CO₃²⁸⁺ as a chain with a short middle bond: a lower bound from the local energy of a Jastrow function, built term by term from a shortlist

Two electrons move around these fixed nuclei, with positions (x, y, z) in bohr:
  1: charge 6 at (0, 0, −0.842)
  2: charge 8 at (0, 0, −0.322)
  3: charge 8 at (0, 0, 0.078)
  4: charge 8 at (0, 0, 0.598)
E is the ground-state energy. In atomic units, without the constant repulsion between the nuclei, H = −∇²/2 + V, where ∇ acts on the coordinates of both electrons, u is the distance between them, and V is 1/u plus the sum over electrons and nuclei of −(charge)/(distance). Write Δ for ∇².
A variational calculation with many Gaussians gives −150.331, a little above E (computed). The task is to prove a lower bound without a basis set.

Terms that are alike share a coefficient, and are written as sums:
  Σ is over all the nuclei
  Σ_A is over nucleus 1
  Σ_B is over nucleus 2
  Σ_C is over nucleus 3
  Σ_D is over nucleus 4
  Σ_K is over the pair (2, 3), 0.40 apart
  Σ_L is over the pair (1, 2), 0.52 apart
  Σ_M is over the pair (3, 4), 0.52 apart
Inside a sum, a is an electron's distance from the first nucleus and b from the second. So |∇a| = 1 and Δa = 2/a, and c = ∇a·∇b is the cosine of the angle between the directions to the two nuclei. Also r² = x² + y² + z². A term for one electron stands for its sum over both.
Terms for both electrons depend on u and, inside a sum, on the electrons' distances a₁ and a₂ from the nucleus, on Hylleraas's coordinates s = a₁ + a₂ and t = a₁ − a₂, and on the scalar product h of their positions measured from it. In those terms p = a₁a₂, and c is instead h/p, the cosine of the angle between the electrons. Then
  |∇s|² = 2, |∇t|² = 2, |∇u|² = 2, |∇h|² = (s² + t²)/2, ∇s·∇t = 0, ∇s·∇u = s(1 − c)/u, ∇s·∇h = sc, ∇t·∇u = t(1 + c)/u, ∇t·∇h = −tc, ∇u·∇h = −u, Δs = 2s/p, Δt = −2t/p, Δu = 4/u, Δh = 0.

The local energy of φ = exp(−S) is
  W = Hφ/φ = V + ΔS/2 − |∇S|²/2.
For any state ψ, integration by parts gives ⟨ψ|H − W|ψ⟩ = ∫|∇ψ − ψ∇φ/φ|²/2 ≥ 0, so E ≥ inf W (Barta's inequality). Here S must be finite inside the region. It may have cusps, but no kink across a surface, which would add a delta function to W. W is concave in the coefficients of S, so optimizing them is a convex problem with one constraint for each configuration, and only a few constraints are active. Adding a multiple of f to S changes W at the rate Δf/2 − ∇S·∇f. It can raise the best bound by at most its coefficient times the sum of these rates, weighted by the active constraints' Lagrange multipliers. Limits are for ε → 0⁺. Where W diverges, the constraint is that its leading coefficient is not negative, and the rates are those of that coefficient. The rates use the printed coefficients. Multipliers and optimized values are only computed. The multipliers add up to 1, apart from those where W diverges, and negligible ones are left out. “Proved” means that W ≥ the bound was verified for all configurations by interval arithmetic on boxes, with 1/r as a coordinate far away, and with each pole bounded through its coefficient. In six dimensions that is costly, so only the last S is proved. To keep it affordable, the optimization holds the coefficient of each pole at a nucleus above 0.096, and that of 1/u above 0.15. The proved bound is rounded down, and the gaps and the final percentage come from the printed energies.

Start with S = α Σ_A(a) + β Σ_B(a) + γ Σ_C(a) + δ Σ_D(a), a product of orbitals on all the nuclei. W's poles at the nuclei must not be negative, so α ≥ 6, β ≥ 8, γ ≥ 8 and δ ≥ 8. But far away all the ∇a are parallel, so |∇S|² tends to at least 1800, and the best bound is only −900. S needs each cusp only near its own nucleus.

The first new term comes from a scan of logarithms and reciprocals of sums over the nuclei, with constants sized from the charges and the variational calculation. Every candidate in turn is added, with all the coefficients roughly optimized, and one is picked by how much of the gap to the computed E it closes, with a penalty for its length. The other candidates shown are sampled afterwards, favouring those that gain, but leaving out any that beat it or nearly tie.

Round 1. About 220 candidates are tried for a term ηf, including these:
  f = ln(Σ_A(exp(−10a)) + Σ_B(exp(−10a)) + 0.7 Σ_C(exp(−10a)) + Σ_D(exp(−10a))).
  f = ln(Σ(exp(−6a))), for which, with m for the sum, ∇m = Σ((−6 exp(−6a))∇a), Δm = Σ((36 − 12/a) exp(−6a)) and Δf = Δm/m − |∇m|²/m².
  f = ln(Σ(exp(−15a))), for which, with m for the sum, ∇m = Σ((−15 exp(−15a))∇a), Δm = Σ((225 − 30/a) exp(−15a)) and Δf = Δm/m − |∇m|²/m².
With all the coefficients optimized again:
  f | best η | bound
  ln(Σ_A(exp(−10a)) + Σ_B(exp(−10a)) + 0.7 Σ_C(exp(−10a)) + Σ_D(exp(−10a))) | −0.72 | −167
  ln(Σ(exp(−6a))) | −1.5 | −157
  ln(Σ(exp(−15a))) | −0.44 | −190
Keep ln(Σ(exp(−6a))), so that S = α Σ_A(a) + β Σ_B(a) + γ Σ_C(a) + δ Σ_D(a) + η ln(Σ(exp(−6a))).
Refined further, the optimum has η ≈ −1.46, δ ≈ 0.631, γ ≈ 0.395, β ≈ 0.395 and α ≈ 0.552, and before rounding gives inf W ≈ −156.9 (computed), which leaves a gap of 6.6 to the computed E.
At the optimum, the active constraints are:
  (1) electron 1 at (0.112, 0, 0.083), 0.11 from nucleus 3; electron 2 at (−0.114, 0, −0.327), 0.11 from nucleus 2; u ≈ 0.47: multiplier 0.82
  (2) electron 1 at (−0.16, 0, 0.05), 0.16 from nucleus 3; electron 2 at (0.16, 0, 0.05), 0.16 from nucleus 3; u ≈ 0.32: multiplier 0.18
  (3) electron 1 at (ε, 0, 0.078), on nucleus 3; electron 2 at (0.01, 0, 0.92), 0.32 from nucleus 4; u ≈ 0.84: εW → γ − 5.27η − 8 (to three digits), multiplier 1
  (4) electron 1 at (ε, 0, −0.322), on nucleus 2; electron 2 at (0.05, 0, 0.13), 0.072 from nucleus 3; u ≈ 0.45: εW → β − 5.27η − 8 (to three digits), multiplier 0.73

Later terms often gain nothing until others are there, so a larger search, which is not shown, first makes a shortlist. From about 350 simple terms, sized in the same way, it adds many to S, picking each to reduce the mean square of W's shortfall below a goal near the computed E. It then drops the least useful of them until 10 are left, and repeats the adding and dropping twice more.
The later rounds go back to the S of round 1, and only decide in what order to add these terms, and when to stop. Each optimizes roughly with every unused one, then fully with the three that look best, and keeps the best of those. Their pairs are tried too, and the best pair is kept instead if it does clearly better and none of the three gains much alone. Only then are the pairs shown, without near-ties. A few other terms are drawn at random for comparison. They are never kept, and are left out if they nearly tie with the best of the three, or beat it.

Round 2. The shortlist has 10 candidates for a term ζf, and these look best:
  f = ln(0.1 Σ_A(exp(−8a)) + Σ_B(exp(−8a)) + Σ_C(exp(−8a)) + Σ_D(exp(−8a))).
  f = ln(Σ_A(exp(−10a)) + Σ_B(exp(−10a)) + 0.7 Σ_C(exp(−10a)) + Σ_D(exp(−10a))).
  f = ln(Σ_A(exp(−8a)) + Σ_B(exp(−8a)) + Σ_C(exp(−8a)) + 0.1 Σ_D(exp(−8a))).
Another, for comparison:
  f = Σ_B(1/(0.05 + a²)), Δf = Σ_B(8a²/(0.05 + a²)³ − 6/(0.05 + a²)²).
With all the coefficients optimized again:
  f | rates at (1), (2), (3), (4) | weighted sum | best ζ | bound
  ln(0.1 Σ_A(exp(−8a)) + Σ_B(exp(−8a)) + Σ_C(exp(−8a)) + Σ_D(exp(−8a))) | −0.32, 39, −7.6, −7.7 | −6.5 | −0.35 | −156.0
  ln(Σ_A(exp(−10a)) + Σ_B(exp(−10a)) + 0.7 Σ_C(exp(−10a)) + Σ_D(exp(−10a))) | −2.8, 51, −9.7, −9.8 | −10 | −0.065 | −156.5
  ln(Σ_A(exp(−8a)) + Σ_B(exp(−8a)) + Σ_C(exp(−8a)) + 0.1 Σ_D(exp(−8a))) | −0.38, 38, −7.7, −7.6 | −6.7 | −0.34 | −155.7
  Σ_B(1/(0.05 + a²)) | −20.3, 117, 0, 0 | 4.4 | no gain (meaning under about 1% of what is left to gain)
Keep ln(Σ_A(exp(−8a)) + Σ_B(exp(−8a)) + Σ_C(exp(−8a)) + 0.1 Σ_D(exp(−8a))), so that S = α Σ_A(a) + β Σ_B(a) + γ Σ_C(a) + δ Σ_D(a) + η ln(Σ(exp(−6a))) + ζ ln(Σ_A(exp(−8a)) + Σ_B(exp(−8a)) + Σ_C(exp(−8a)) + 0.1 Σ_D(exp(−8a))).
Refined further, the optimum has ζ ≈ −0.335, η ≈ −0.94, δ ≈ 0.541, γ ≈ 0.574, β ≈ 0.607 and α ≈ 0.478, and before rounding gives inf W ≈ −155.7 (computed), which leaves a gap of 5.4.
At the optimum, the active constraints are:
  (1) electron 1 at (0.15, 0, 0.1), 0.15 from nucleus 3; electron 2 at (−0.16, 0, −0.12), 0.25 from nucleus 3; u ≈ 0.38: multiplier 0.55
  (2) electron 1 at (0.18, 0, −0.08), 0.24 from nucleus 3; electron 2 at (−0.18, 0, −0.08), 0.24 from nucleus 3; u ≈ 0.36: multiplier 0.3
  (3) electron 1 at (−0.002, 0, −0.376), 0.054 from nucleus 2; electron 2 at (0.081, 0, 0.127), 0.095 from nucleus 3; u ≈ 0.51: multiplier 0.15
  (4) electron 1 at (ε, 0, 0.078), on nucleus 3; electron 2 at (0.01, 0, 0.92), 0.32 from nucleus 4; u ≈ 0.84: εW → γ − 5.27η − 7.67ζ − 8 (to three digits), multiplier 2.4
  (5) electron 1 at (ε, 0, −0.322), on nucleus 2; electron 2 at (0.05, 0, 0.13), 0.072 from nucleus 3; u ≈ 0.45: εW → β − 5.27η − 7.57ζ − 8 (to three digits), multiplier 0.37

Round 3. The shortlist has nine candidates for a term κf, and these look best:
  f = u/(0.5 + u), Δf = 4/(u(0.5 + u)) − 8/(0.5 + u)² + 4u/(0.5 + u)³.
  f = ln(Σ_A(exp(−8a)) + Σ_B(exp(−8a)) + Σ_C(exp(−8a)) + 10 Σ_D(exp(−8a))).
  f = ln(0.1 Σ_A(exp(−4a)) + Σ_B(exp(−4a)) + Σ_C(exp(−4a)) + Σ_D(exp(−4a))).
Others, for comparison:
  f = Σ(u³/(0.3 + s)³), Δf = Σ(24u/(0.3 + s)³ − 18su(1 − c)/(0.3 + s)⁴ − 6su³/(p(0.3 + s)⁴) + 24u³/(0.3 + s)⁵).
  f = Σ_B(t²/((0.5 + s)(0.5 + u))).
  f = Σ_A(√(0.02 + a²)), Δf = Σ_A(3/√(0.02 + a²) − a²/((0.02 + a²)√(0.02 + a²))).
  f = ln(2 Σ_A(exp(−8a)) + Σ_B(exp(−8a)) + Σ_C(exp(−8a)) + Σ_D(exp(−8a))).
With all the coefficients optimized again:
  f | rates at (1), (2), (3), (4), (5) | weighted sum | best κ | bound
  u/(0.5 + u) | −6.4, −6.8, −6.1, 0, 0 | −6.5 | −0.18 | −154.8
  ln(Σ_A(exp(−8a)) + Σ_B(exp(−8a)) + Σ_C(exp(−8a)) + 10 Σ_D(exp(−8a))) | 41, 49, −74, −6.7, −7.5 | 7.3 | 0.11 | −155.1
  ln(0.1 Σ_A(exp(−4a)) + Σ_B(exp(−4a)) + Σ_C(exp(−4a)) + Σ_D(exp(−4a))) | 13.8, 15.2, −30.3, −3.01, −3.23 | −0.81 | −1.5 | −154.9
  Σ(u³/(0.3 + s)³) | −9.2, −6.2, −32, −1.1, −0.87 | −15 | −0.048 | −155.3
  Σ_B(t²/((0.5 + s)(0.5 + u))) | 1.1, 2.1, −7.2, 0, −1.2 | −0.29 | no gain
  Σ_A(√(0.02 + a²)) | −2.14, 0.751, 6.10, 0, 0 | −0.037 | no gain
  ln(2 Σ_A(exp(−8a)) + Σ_B(exp(−8a)) + Σ_C(exp(−8a)) + Σ_D(exp(−8a))) | 38, 47, −78, −7.6, −7.5 | 2.3 | 0.51 | −155.2
Keep u/(0.5 + u), so that S = α Σ_A(a) + β Σ_B(a) + γ Σ_C(a) + δ Σ_D(a) + η ln(Σ(exp(−6a))) + ζ ln(Σ_A(exp(−8a)) + Σ_B(exp(−8a)) + Σ_C(exp(−8a)) + 0.1 Σ_D(exp(−8a))) + κu/(0.5 + u).
Refined further, the optimum has κ ≈ −0.177, ζ ≈ −0.406, η ≈ −0.826, δ ≈ 0.63, γ ≈ 0.631, β ≈ 0.671 and α ≈ 0.529, and before rounding gives inf W ≈ −154.8 (computed), which leaves a gap of 4.5.
At the optimum, the active constraints are:
  (1) electron 1 at (0.131, 0, 0.095), 0.13 from nucleus 3; electron 2 at (0.147, 0, −0.164), 0.22 from nucleus 2; u ≈ 0.26: multiplier 0.59
  (2) electron 1 at (0.18, 0, −0.09), 0.25 from nucleus 3; electron 2 at (−0.18, 0, −0.09), 0.25 from nucleus 3; u ≈ 0.36: multiplier 0.19
  (3) electron 1 at (0.01, 0, −0.38), 0.059 from nucleus 2; electron 2 at (0.16, 0, 0.06), 0.16 from nucleus 3; u ≈ 0.46: multiplier 0.19
  (4) electron 1 at (0, 0, 0.68), 0.082 from nucleus 4; electron 2 at (0.13, 0, −0.11), 0.23 from nucleus 3; u ≈ 0.80: multiplier 0.03
  (5) electron 1 at (ε, 0, 0.078), on nucleus 3; electron 2 at (0.01, 0, 0.92), 0.32 from nucleus 4; u ≈ 0.84: εW → γ − 5.27η − 7.67ζ − 8 (to three digits), multiplier 2
  (6) electron 1 at (ε, 0, −0.322), on nucleus 2; electron 2 at (0.05, 0, −0.07), 0.16 from nucleus 3; u ≈ 0.26: εW → β − 5.27η − 7.57ζ − 8 (to three digits), multiplier 0.25

Round 4. The shortlist has eight candidates for a term νf, and these look best:
  f = Σ_K(1/(0.005 + ab)), Δf = Σ_K(−2a/(b(0.005 + ab)²) − 2b/(a(0.005 + ab)²) − 2c/(0.005 + ab)² + 2a²/(0.005 + ab)³ + 2b²/(0.005 + ab)³ + 4abc/(0.005 + ab)³).
  f = ln(Σ_A(exp(−8a)) + Σ_B(exp(−8a)) + Σ_C(exp(−8a)) + 10 Σ_D(exp(−8a))).
  f = ln(0.1 Σ_A(exp(−4a)) + Σ_B(exp(−4a)) + Σ_C(exp(−4a)) + Σ_D(exp(−4a))).
Others, for comparison:
  f = Σ_C(ln(0.02 + a²)), Δf = Σ_C(6/(0.02 + a²) − 4a²/(0.02 + a²)²).
  f = Σ_M(b/(0.2 + a)), Δf = Σ_M(2/(b(0.2 + a)) − 2b/(a(0.2 + a)²) − 2c/(0.2 + a)² + 2b/(0.2 + a)³).
  f = ln(Σ_A(exp(−6a)) + Σ_B(exp(−6a)) + Σ_C(exp(−6a)) + 2 Σ_D(exp(−6a))).
  f = Σ_A(t²/(0.3 + s)³), Δf = Σ_A(4/(0.3 + s)³ − 4t²/(p(0.3 + s)³) − 6st²/(p(0.3 + s)⁴) + 24t²/(0.3 + s)⁵).
With all the coefficients optimized again:
  f | rates at (1), (2), (3), (4), (5), (6) | weighted sum | best ν | bound
  Σ_K(1/(0.005 + ab)) | 1400, 720, 4500, 280, −16000, −16000 | −34000 | −0.0000057 | −154.6
  ln(Σ_A(exp(−8a)) + Σ_B(exp(−8a)) + Σ_C(exp(−8a)) + 10 Σ_D(exp(−8a))) | 33, 48, −35, 1.2, −6.7, −7.5 | 6.7 | 0.075 | −154.4
  ln(0.1 Σ_A(exp(−4a)) + Σ_B(exp(−4a)) + Σ_C(exp(−4a)) + Σ_D(exp(−4a))) | 9.5, 14, −13, 0.15, −3.0, −3.2 | −1.0 | −1.6 | −154.0
  Σ_C(ln(0.02 + a²)) | −2.8, −25, −45, −30, 0, 0 | −16 | −0.0086 | −154.7
  Σ_M(b/(0.2 + a)) | 23, 12, 21, 1.9, −13, 0 | −6.1 | no gain
  ln(Σ_A(exp(−6a)) + Σ_B(exp(−6a)) + Σ_C(exp(−6a)) + 2 Σ_D(exp(−6a))) | 19.5, 28.6, −23.3, −2.28, −5.07, −5.25 | 0.99 | 0.60 | −154.4
  Σ_A(t²/(0.3 + s)³) | 0.26, 0.32, −2.3, −0.42, 0, 0 | −0.24 | −0.47 | −154.7
Keep ln(0.1 Σ_A(exp(−4a)) + Σ_B(exp(−4a)) + Σ_C(exp(−4a)) + Σ_D(exp(−4a))), so that S = α Σ_A(a) + β Σ_B(a) + γ Σ_C(a) + δ Σ_D(a) + η ln(Σ(exp(−6a))) + ζ ln(Σ_A(exp(−8a)) + Σ_B(exp(−8a)) + Σ_C(exp(−8a)) + 0.1 Σ_D(exp(−8a))) + κu/(0.5 + u) + ν ln(0.1 Σ_A(exp(−4a)) + Σ_B(exp(−4a)) + Σ_C(exp(−4a)) + Σ_D(exp(−4a))).
Refined further, the optimum has ν ≈ −1.58, κ ≈ −0.143, ζ ≈ −0.696, η ≈ 0.439, δ ≈ 0.33, γ ≈ 0.319, β ≈ 0.0435 and α ≈ 0.634, and before rounding gives inf W ≈ −154 (computed), which leaves a gap of 3.7.
At the optimum, the active constraints with the largest multipliers, apart from those where W diverges, are:
  (1) electron 1 at (0.086, 0, 0.081), 0.086 from nucleus 3; electron 2 at (0.169, 0, −0.148), 0.24 from nucleus 2; u ≈ 0.24: multiplier 0.47
  (2) electron 1 at (0.106, 0, 0.071), 0.11 from nucleus 3; electron 2 at (0.156, 0, −0.415), 0.18 from nucleus 2; u ≈ 0.49: multiplier 0.2
  (3) electron 1 at (0.16, 0, 0.06), 0.16 from nucleus 3; electron 2 at (−0.17, 0, −0.11), 0.25 from nucleus 3; u ≈ 0.37: multiplier 0.15
  (4) electron 1 at (−0.18, 0, −0.07), 0.23 from nucleus 3; electron 2 at (0.18, 0, −0.07), 0.23 from nucleus 3; u ≈ 0.36: multiplier 0.13

Round 5. The shortlist has seven candidates for a term τf, and these look best:
  f = ln(Σ_A(exp(−8a)) + Σ_B(exp(−8a)) + Σ_C(exp(−8a)) + 10 Σ_D(exp(−8a))).
  f = Σ(t²/(0.2 + u)²), Δf = Σ(4/(0.2 + u)² − 4t²/(p(0.2 + u)²) − 8t²(2 + c)/(u(0.2 + u)³) + 12t²/(0.2 + u)⁴).
  f = √(0.05 + r²), Δf = 3/√(0.05 + r²) − r²/((0.05 + r²)√(0.05 + r²)).
Others, for comparison:
  f = Σ_L(ln(0.005 + (a − b)²)), Δf = Σ_L(4(a − b)/(a(0.005 + (a − b)²)) − 4(a − b)/(b(0.005 + (a − b)²)) + 4(1 − c)/(0.005 + (a − b)²) + 8(a − b)²(c − 1)/(0.005 + (a − b)²)²).
  f = z²/(1/200 + r²)², Δf = 2/(1/200 + r²)² − 28z²/(1/200 + r²)³ + 24r²z²/(1/200 + r²)⁴.
With all the coefficients optimized again:
  f | best τ | bound
  ln(Σ_A(exp(−8a)) + Σ_B(exp(−8a)) + Σ_C(exp(−8a)) + 10 Σ_D(exp(−8a))) | 0.11 | −153.3
  Σ(t²/(0.2 + u)²) | −0.013 | −153.9
  √(0.05 + r²) | 0.95 | −153.8
  Σ_L(ln(0.005 + (a − b)²)) | no gain
  z²/(1/200 + r²)² | 0.000037 | −153.9
Keep ln(Σ_A(exp(−8a)) + Σ_B(exp(−8a)) + Σ_C(exp(−8a)) + 10 Σ_D(exp(−8a))), so that S = α Σ_A(a) + β Σ_B(a) + γ Σ_C(a) + δ Σ_D(a) + η ln(Σ(exp(−6a))) + ζ ln(Σ_A(exp(−8a)) + Σ_B(exp(−8a)) + Σ_C(exp(−8a)) + 0.1 Σ_D(exp(−8a))) + κu/(0.5 + u) + ν ln(0.1 Σ_A(exp(−4a)) + Σ_B(exp(−4a)) + Σ_C(exp(−4a)) + Σ_D(exp(−4a))) + τ ln(Σ_A(exp(−8a)) + Σ_B(exp(−8a)) + Σ_C(exp(−8a)) + 10 Σ_D(exp(−8a))).
Refined further, the optimum has τ ≈ 0.107, ν ≈ −1.42, κ ≈ −0.15, ζ ≈ −0.716, η ≈ 0.228, δ ≈ 0.381, γ ≈ 0.238, β ≈ 0.0887 and α ≈ 0.621, and before rounding gives inf W ≈ −153.3 (computed), which leaves a gap of 3.0.
At the optimum, the active constraints with the largest multipliers, apart from those where W diverges, are:
  (1) electron 1 at (0.127, 0, 0.056), 0.13 from nucleus 3; electron 2 at (0.135, 0, −0.314), 0.14 from nucleus 2; u ≈ 0.37: multiplier 0.77
  (2) electron 1 at (0.14, 0, −0.11), 0.23 from nucleus 3; electron 2 at (−0.22, 0, 0.26), 0.29 from nucleus 3; u ≈ 0.52: multiplier 0.09
  (3) electron 1 at (0.18, 0, −0.08), 0.24 from nucleus 3; electron 2 at (−0.18, 0, −0.08), 0.24 from nucleus 3; u ≈ 0.36: multiplier 0.07
  (4) electron 1 at (0.12, 0, 0.47), 0.18 from nucleus 4; electron 2 at (0.12, 0, −0.11), 0.22 from nucleus 3; u ≈ 0.58: multiplier 0.06

Round 6. The shortlist has six candidates for a term ξf, and these look best:
  f = ln(0.1 Σ_A(exp(−8a)) + Σ_B(exp(−8a)) + Σ_C(exp(−8a)) + Σ_D(exp(−8a))).
  f = Σ_K(1/(0.005 + ab)).
  f = Σ(t²/(0.2 + u)²).
Another, for comparison:
  f = ln(Σ_A(exp(−15a)) + 10 Σ_B(exp(−15a)) + Σ_C(exp(−15a)) + Σ_D(exp(−15a))).
With all the coefficients optimized again:
  f | best ξ | bound
  ln(0.1 Σ_A(exp(−8a)) + Σ_B(exp(−8a)) + Σ_C(exp(−8a)) + Σ_D(exp(−8a))) | −0.087 | −153.17
  Σ_K(1/(0.005 + ab)) | −0.0000043 | −153.20
  Σ(t²/(0.2 + u)²) | −0.014 | −153.13
  ln(Σ_A(exp(−15a)) + 10 Σ_B(exp(−15a)) + Σ_C(exp(−15a)) + Σ_D(exp(−15a))) | no gain
Some pairs, as ξf + θg:
  f | g | best ξ, θ | bound
  Σ(t²/(0.2 + u)²) | Σ_K(1/(0.005 + ab)) | −0.016, −0.0000072 | −152.94
  Σ(t²/(0.2 + u)²) | ln(0.1 Σ_A(exp(−8a)) + Σ_B(exp(−8a)) + Σ_C(exp(−8a)) + Σ_D(exp(−8a))) | −0.012, −0.12 | −153.04
Keep Σ(t²/(0.2 + u)²) and Σ_K(1/(0.005 + ab)), so that S = α Σ_A(a) + β Σ_B(a) + γ Σ_C(a) + δ Σ_D(a) + η ln(Σ(exp(−6a))) + ζ ln(Σ_A(exp(−8a)) + Σ_B(exp(−8a)) + Σ_C(exp(−8a)) + 0.1 Σ_D(exp(−8a))) + κu/(0.5 + u) + ν ln(0.1 Σ_A(exp(−4a)) + Σ_B(exp(−4a)) + Σ_C(exp(−4a)) + Σ_D(exp(−4a))) + τ ln(Σ_A(exp(−8a)) + Σ_B(exp(−8a)) + Σ_C(exp(−8a)) + 10 Σ_D(exp(−8a))) + ξ Σ(t²/(0.2 + u)²) + θ Σ_K(1/(0.005 + ab)).
Refined further, the optimum has θ ≈ −0.00000747, ξ ≈ −0.0166, τ ≈ 0.13, ν ≈ −1.45, κ ≈ −0.213, ζ ≈ −0.712, η ≈ 0.222, δ ≈ 0.475, γ ≈ 0.198, β ≈ 0.106 and α ≈ 0.665, and before rounding gives inf W ≈ −152.94 (computed), which leaves a gap of 2.6.
At the optimum, the active constraints are:
  (1) electron 1 at (0.009, 0.097, 0.05), 0.10 from nucleus 3; electron 2 at (0.121, 0, −0.313), 0.12 from nucleus 2; u ≈ 0.39: multiplier 0.77
  (2) electron 1 at (0.14, 0, −0.12), 0.24 from nucleus 3; electron 2 at (−0.22, 0, 0.3), 0.31 from nucleus 3; u ≈ 0.55: multiplier 0.1
  (3) electron 1 at (−0.001, 0, 0.665), 0.067 from nucleus 4; electron 2 at (0.13, 0, −0.106), 0.23 from nucleus 3; u ≈ 0.78: multiplier 0.1
  (4) electron 1 at (−0.14, 0, 0.47), 0.19 from nucleus 4; electron 2 at (0.13, 0, −0.11), 0.23 from nucleus 3; u ≈ 0.64: multiplier 0.03
  (5) electron 1 at (0.015, 0, 0.085), 0.017 from nucleus 3; electron 2 at (0.015, −ε, 0.085 + 0.2ε), 0.017 from nucleus 3; u → 0: εW → 3.92κ + 0.981 (to three digits), multiplier 0.34
  (6) electron 1 at (ε, 0, 0.078), on nucleus 3; electron 2 at (0.9/ε, 0, 0.4/ε), far away: εW → γ − 5.27η − 7.67ζ − 3.01ν − 6.68τ − 16000θ − 8 (to three digits), multiplier 0.13

Round 7. The shortlist has four candidates for a term ωf, and these look best:
  f = ln(0.1 Σ_A(exp(−8a)) + Σ_B(exp(−8a)) + Σ_C(exp(−8a)) + Σ_D(exp(−8a))).
  f = √(0.05 + r²).
  f = ln(Σ_A(exp(−10a)) + Σ_B(exp(−10a)) + 0.7 Σ_C(exp(−10a)) + Σ_D(exp(−10a))).
Others, for comparison:
  f = Σ_A(u²/(0.3 + s)³), Δf = Σ_A(12/(0.3 + s)³ − 12s(1 − c)/(0.3 + s)⁴ − 6su²/(p(0.3 + s)⁴) + 24u²/(0.3 + s)⁵).
  f = Σ_B(h²/(1 + s)⁴), Δf = Σ_B((s² + t²)/(1 + s)⁴ − 8h²s/(p(1 + s)⁵) − 16hsc/(1 + s)⁵ + 40h²/(1 + s)⁶).
With all the coefficients optimized again:
  f | rates at (1), (2), (3), (4), (5), (6) | weighted sum | best ω | bound
  ln(0.1 Σ_A(exp(−8a)) + Σ_B(exp(−8a)) + Σ_C(exp(−8a)) + Σ_D(exp(−8a))) | −6.5, 49, −21, 2.1, 0, −7.6 | −3.1 | −0.19 | −152.68
  √(0.05 + r²) | 2.5, −2.6, −6.4, 0.40, 0, 0 | 1.0 | 0.42 | −152.70
  ln(Σ_A(exp(−10a)) + Σ_B(exp(−10a)) + 0.7 Σ_C(exp(−10a)) + Σ_D(exp(−10a))) | −10, 68, −22, 0.35, 0, −9.7 | −4.4 | −0.036 | −152.85
  Σ_A(u²/(0.3 + s)³) | 0.53, −0.43, −0.29, −0.12, 0, 0 | 0.33 | 0.095 | −152.90
  Σ_B(h²/(1 + s)⁴) | 0.032, 0.047, 0.011, 0.040, 0, 0 | 0.032 | 5.2 | −152.84
Some pairs, as ωf + σg:
  f | g | best ω, σ | bound
  ln(0.1 Σ_A(exp(−8a)) + Σ_B(exp(−8a)) + Σ_C(exp(−8a)) + Σ_D(exp(−8a))) | √(0.05 + r²) | −0.077, 0.34 | −152.58
  √(0.05 + r²) | ln(Σ_A(exp(−10a)) + Σ_B(exp(−10a)) + 0.7 Σ_C(exp(−10a)) + Σ_D(exp(−10a))) | 0.38, −0.018 | −152.65
  ln(0.1 Σ_A(exp(−8a)) + Σ_B(exp(−8a)) + Σ_C(exp(−8a)) + Σ_D(exp(−8a))) | ln(Σ_A(exp(−10a)) + Σ_B(exp(−10a)) + 0.7 Σ_C(exp(−10a)) + Σ_D(exp(−10a))) | −0.50, 0.13 | −152.52
Keep ln(0.1 Σ_A(exp(−8a)) + Σ_B(exp(−8a)) + Σ_C(exp(−8a)) + Σ_D(exp(−8a))) and ln(Σ_A(exp(−10a)) + Σ_B(exp(−10a)) + 0.7 Σ_C(exp(−10a)) + Σ_D(exp(−10a))), so that S = α Σ_A(a) + β Σ_B(a) + γ Σ_C(a) + δ Σ_D(a) + η ln(Σ(exp(−6a))) + ζ ln(Σ_A(exp(−8a)) + Σ_B(exp(−8a)) + Σ_C(exp(−8a)) + 0.1 Σ_D(exp(−8a))) + κu/(0.5 + u) + ν ln(0.1 Σ_A(exp(−4a)) + Σ_B(exp(−4a)) + Σ_C(exp(−4a)) + Σ_D(exp(−4a))) + τ ln(Σ_A(exp(−8a)) + Σ_B(exp(−8a)) + Σ_C(exp(−8a)) + 10 Σ_D(exp(−8a))) + ξ Σ(t²/(0.2 + u)²) + θ Σ_K(1/(0.005 + ab)) + ω ln(0.1 Σ_A(exp(−8a)) + Σ_B(exp(−8a)) + Σ_C(exp(−8a)) + Σ_D(exp(−8a))) + σ ln(Σ_A(exp(−10a)) + Σ_B(exp(−10a)) + 0.7 Σ_C(exp(−10a)) + Σ_D(exp(−10a))).
Refined further, the optimum has σ ≈ 0.145, ω ≈ −0.52, θ ≈ −0.00000913, ξ ≈ −0.0157, τ ≈ 0.13, ν ≈ −1.08, κ ≈ −0.211, ζ ≈ −0.468, η ≈ 0.18, δ ≈ 0.613, γ ≈ 0.389, β ≈ 0.318 and α ≈ 0.621, and before rounding gives inf W ≈ −152.52 (computed), which leaves a gap of 2.2.

Round 8. The shortlist has two candidates for a term λf:
  f = Σ_C(1/(0.05 + a²)), Δf = Σ_C(8a²/(0.05 + a²)³ − 6/(0.05 + a²)²).
  f = √(0.05 + r²).
Another, for comparison:
  f = Σ_B(ln(0.2 + a)), Δf = Σ_B(2/(a(0.2 + a)) − 1/(0.2 + a)²).
With all the coefficients optimized again:
  f | best λ | bound
  Σ_C(1/(0.05 + a²)) | no gain
  √(0.05 + r²) | 0.47 | −152.37
  Σ_B(ln(0.2 + a)) | no gain
One pair, as λf + μg:
  f | g | best λ, μ | bound
  √(0.05 + r²) | Σ_C(1/(0.05 + a²)) | 1.4, 0.0030 | −152.09
Keep √(0.05 + r²) and Σ_C(1/(0.05 + a²)), so that S = α Σ_A(a) + β Σ_B(a) + γ Σ_C(a) + δ Σ_D(a) + η ln(Σ(exp(−6a))) + ζ ln(Σ_A(exp(−8a)) + Σ_B(exp(−8a)) + Σ_C(exp(−8a)) + 0.1 Σ_D(exp(−8a))) + κu/(0.5 + u) + ν ln(0.1 Σ_A(exp(−4a)) + Σ_B(exp(−4a)) + Σ_C(exp(−4a)) + Σ_D(exp(−4a))) + τ ln(Σ_A(exp(−8a)) + Σ_B(exp(−8a)) + Σ_C(exp(−8a)) + 10 Σ_D(exp(−8a))) + ξ Σ(t²/(0.2 + u)²) + θ Σ_K(1/(0.005 + ab)) + ω ln(0.1 Σ_A(exp(−8a)) + Σ_B(exp(−8a)) + Σ_C(exp(−8a)) + Σ_D(exp(−8a))) + σ ln(Σ_A(exp(−10a)) + Σ_B(exp(−10a)) + 0.7 Σ_C(exp(−10a)) + Σ_D(exp(−10a))) + λ√(0.05 + r²) + μ Σ_C(1/(0.05 + a²)).
Refined further, the optimum has μ ≈ 0.00295, λ ≈ 1.39, σ ≈ 0.168, ω ≈ −0.381, θ ≈ −0.00000877, ξ ≈ −0.0162, τ ≈ 0.101, ν ≈ −1.6, κ ≈ −0.212, ζ ≈ −0.652, η ≈ 0.359, δ ≈ −0.212, γ ≈ −0.503, β ≈ −0.769 and α ≈ 0.338, and before rounding gives inf W ≈ −152.09 (computed), which leaves a gap of 1.8.

With the coefficients rounded one at a time, optimizing the rest again, and with room left for the interval arithmetic,
  S = 0.33 Σ_A(a) − 0.748 Σ_B(a) − 0.49 Σ_C(a) − 0.2 Σ_D(a) + 0.343 ln(Σ(exp(−6a))) − 0.63 ln(Σ_A(exp(−8a)) + Σ_B(exp(−8a)) + Σ_C(exp(−8a)) + 0.1 Σ_D(exp(−8a))) − 0.21u/(0.5 + u) − 1.55 ln(0.1 Σ_A(exp(−4a)) + Σ_B(exp(−4a)) + Σ_C(exp(−4a)) + Σ_D(exp(−4a))) + 0.1 ln(Σ_A(exp(−8a)) + Σ_B(exp(−8a)) + Σ_C(exp(−8a)) + 10 Σ_D(exp(−8a))) − 0.017 Σ(t²/(0.2 + u)²) − 0.000009 Σ_K(1/(0.005 + ab)) − 0.45 ln(0.1 Σ_A(exp(−8a)) + Σ_B(exp(−8a)) + Σ_C(exp(−8a)) + Σ_D(exp(−8a))) + 0.2 ln(Σ_A(exp(−10a)) + Σ_B(exp(−10a)) + 0.7 Σ_C(exp(−10a)) + Σ_D(exp(−10a))) + 1.4√(0.05 + r²) + 0.003 Σ_C(1/(0.05 + a²))
is proved to give E ≥ −152.7. Less room was tried first, but a trial run of the proof failed or looked too costly. Without the electrons' repulsion the energy would be −154.25 (computed), so the bound recovers about 40% of what the repulsion adds.